Seven quantum particles joined as a network of 13 bonds: bounds from springs

Seven distinguishable particles of mass 1 move in the two-dimensional continuum at zero total momentum. They are bonded along 12, 13, 16, 23, 24, 25, 26, 36, 45, 46, 47, 56, 57, and H = Σpᵢ²/2mᵢ + Σ_bonds v(r), with ħ = 1. Bound the ground-state energy E for v = √r and v = r⁶.

Bounds are rounded outwards (lower ones down, upper ones up), and the constants in their formulas in the safe direction; error margins can move even an exact value by one in its last digit. Percentages come from the printed numbers.

If the kinetic energy is at least Σap², with each p conjugate to its bond, then E is at least the sum of the lowest levels e(a) of ap² + v. The naive split divides each particle's 1/2m equally among its bonds. Any springs kr²/2 on the bonds give a split that wastes nothing: if their ground state has ⟨r²⟩ = D on a bond, then a = kD²/2 and p = Σₗ⟨rₗ·r⟩pₗ/⟨r²⟩ (optimized Hall–Post). In the tables D, a and e are rounded down in turn, and sums count each bond of a row. For k = 1 the normal modes' z = ω² solve (z − 4)(z − 5)(z − 6)(z³ − 11z² + 34z − 28) = 0, and are 1.32, 3.36, 4, 5, 6, 6.32, so Σω = ΣD ≈ 12.18.
bonds | naive a | D | a
12, 16, 23, 36 | 1/6 + 1/10 = 4/15 | 0.93595 | 0.43800
13 | 1/6 + 1/6 = 1/3 | 0.99999 | 0.49999
24, 25, 46, 56 | 1/10 + 1/8 = 9/40 | 0.89902 | 0.40411
26 | 1/10 + 1/10 = 1/5 | 0.81649 | 0.33332
45 | 1/8 + 1/8 = 1/4 | 0.89442 | 0.39999
47, 57 | 1/8 + 1/4 = 3/8 | 1.06507 | 0.56718

For v = √r, scaling gives e(a) ≥ 1.51575 a^(1/5). The best springs obey k ∝ 1/D^(3/4), solved by iteration (0.06 s) and rounded.
bond | naive e | e at k = 1 | tuned k | D | a | e
12 (×4) | 1.163 | 1.28505 | 0.89 | 0.99096 | 0.43699 | 1.28446
13 | 1.216 | 1.31953 | 0.83 | 1.07832 | 0.48255 | 1.31019
24 (×4) | 1.124 | 1.26452 | 0.92 | 0.94068 | 0.40704 | 1.26635
26 | 1.098 | 1.21674 | 1 | 0.84364 | 0.35586 | 1.23277
45 | 1.148 | 1.26193 | 0.92 | 0.94809 | 0.41348 | 1.27033
47 (×2) | 1.245 | 1.35323 | 0.77 | 1.19339 | 0.54830 | 1.34409
Summing over bonds gives E ≥ 15.100 (naive), 16.70294 (k = 1) and 16.70471 (tuned k). Parabolas α + 0.404 kr²/2 that touch v lie above it, so envelope theory gives Σα + Σω ≤ 10.908 + 11.439 × √0.404, and E ≤ 18.179. A Gaussian with variances sD has ⟨H⟩ ≤ 2.8596/s + 13.997 s^(1/4), so E ≤ 16.804 at s = 0.851. Write it as exp(−ρ²/4s). Any function of this hyperradius ρ sees at most −0.95320∇² + 7.6404 √ρ in 12 dimensions, the operator that reproduces those terms, so E ≤ 16.782.
Thus 16.70471 ≤ E ≤ 16.782. Relative to the best upper bound, the three splits fall short by 10%, 0.47% and 0.46%, and the envelope misses by 8.3%. Tuning the springs closes 2% of the gap left at k = 1.

For v = r⁶, scaling gives e(a) ≥ 2.60938 a^(3/4). The best springs obey k ∝ D², solved by iteration (0.06 s) and rounded.
bond | naive e | e at k = 1 | tuned k | D | a | e
12 (×4) | 0.968 | 1.40489 | 0.86 | 1.01161 | 0.44004 | 1.40979
13 | 1.144 | 1.55152 | 0.94 | 1.05409 | 0.52221 | 1.60295
24 (×4) | 0.852 | 1.32254 | 0.83 | 0.98618 | 0.40360 | 1.32129
26 | 0.780 | 1.14467 | 0.71 | 0.91287 | 0.29583 | 1.04669
45 | 0.922 | 1.31242 | 0.8 | 0.96900 | 0.37558 | 1.25188
47 (×2) | 1.250 | 1.70540 | 1 | 1.08596 | 0.58965 | 1.75583
Summing over bonds gives E ≥ 12.626 (naive), 18.32913 (k = 1) and 18.33750 (tuned k). Parabolas α + 2.66 kr²/2 that touch v lie below it, so envelope theory gives Σα + Σω ≥ −6.164 + 11.340 × √2.66, and E ≥ 12.330. A Gaussian with variances sD has ⟨H⟩ ≤ 2.8351/s + 642.28 s³, so E ≤ 19.301 at s = 0.196. Functions of its hyperradius see at most −0.94504∇² + 0.23895 ρ⁶ in 12 dimensions, so E ≤ 18.976.
Thus 18.33750 ≤ E ≤ 18.976. Relative to the best upper bound, the three splits fall short by 33%, 3.4% and 3.4%, and the envelope misses by 35%. Tuning the springs closes 1% of the gap left at k = 1.